A one-dimensional cluster ABC with contact forces

The real line holds one particle A of mass 3, one particle B of mass 1 and one particle C of mass 2. H = Σpᵢ²/2mᵢ + Σgᵢⱼδ(xᵢ − xⱼ) over three pairs (ħ = 1), where g(AB) = −2, g(AC) = 0 and g(BC) = −1. Is ABC stable, and where is the bottom E of its spectrum?

Decimal bounds, including those on the margin of stability, are rounded outwards (lower ones down, upper ones up). Percentages come from the printed bounds.

A pair of reduced mass μ has the cusp exp(−κ|x|), with κ = −μg: κ(AB) = 2 × 3/4 = 3/2, κ(AC) = 0 × 6/5 = 0 and κ(BC) = 1 × 2/3 = 2/3. So AB is bound at −½ × 3/2 × 2 = −3/2 and BC is bound at −½ × 2/3 × 1 = −1/3.

Hall–Post: the internal kinetic energy is the sum of the pairs' relative ones with weights (mᵢ + mⱼ)/6, and each weight divides that pair's energy. That gives E ≥ −(3/2)/(2/3) − (1/3)/(1/2) = −35/12 ≥ −2.9167.

Barta: E is at least the least Hψ/ψ of any positive ψ. The product ψ of the three cusps cancels every δ, and decays in each gap at the rate a = Σκ of the pairs spanning it. With vᵢ = −∂ᵢ ln ψ/mᵢ, the three orderings up to reflection have
ordering | a | v | Hψ/ψ = −Σ½mv² | probability
ABC | 3/2, 2/3 | −1/2, 5/6, 1/3 | −3/8 − 25/72 − 1/9 = −5/6 | 1/2
ACB | 3/2, 13/6 | −1/2, −1/3, 13/6 | −3/8 − 1/9 − 169/72 = −17/6 | 2/13
BAC | 13/6, 2/3 | −13/6, 1/2, 1/3 | −169/72 − 3/8 − 1/9 = −17/6 | 9/26
The least value, in ACB and BAC, proves E ≥ −17/6 ≥ −2.8334. The probabilities go as 1/Πa, and averaging gives E ≤ −11/6 ≤ −1.8333.

The v need not be a gradient. Squaring ∂ᵢ + mᵢvᵢ proves E ≥ −max Σ½mv² whenever the separation speeds of two neighbours, before and after their exchange, add up to at least −2g: 4 for AB, 0 for AC and 2 for BC. The optimum rounds to this, with v reversed and negated in mirror images.
ordering | v | Σ½mv²
ABC | −0.82, 0.95, 0.75 | 2.02235
ACB | −0.38, −0.35, 1.85 | 2.05035
BAC | −1.85, 0.38, 0.35 | 2.05035
In BAC, for instance, BA has 2.23 + 1.77 = 4 with ABC and AC has −0.03 + 0.03 = 0 with BCA. Hence E ≥ −2.05035.

For an upper bound, let the rate in a gap depend freely on the two groups that it separates: a = 1.9 for A–BC, 2 for B–AC and 0.98 for C–AB.
ordering | probability, rounded to sum to 1 | v | Σ½mv² | contacts Σga
ABC | 0.4098 | −19/30, 0.92, 0.49 | 1.265 | −3.8 − 0.98 = −4.78
ACB | 0.2008 | −19/30, −0.05, 2 | 2.604 | −2
BAC | 0.3894 | −2, 0.34, 0.49 | 2.414 | −4
The unrounded entries give E ≤ −1.9369, and sums of 3, 8 and 24 such functions give −1.9543, −1.9643 and −1.9665 (0.47 s).

Against E ≤ −1.9665, relative gaps are 48% for Hall–Post, 44% for Barta and 3.8% for the unrounded v, whose bound is −2.0415 (6 ms). Uncertified, the optimum's multipliers (and the trial state) give probability 0.423 (0.402) to BAC, 0.317 (0.382) to ABC and 0.260 (0.216) to ACB, while ⟨δ⟩ is 1.56 (1.55) for AB, 0.59 (0.72) for AC and 0.96 (0.84) for BC.

Thresholds are −3/2 for C + AB, −1/3 for A + BC and 0 for B + AC. So ABC is stable, by at least 0.4665 and at most 0.5415, against C + AB.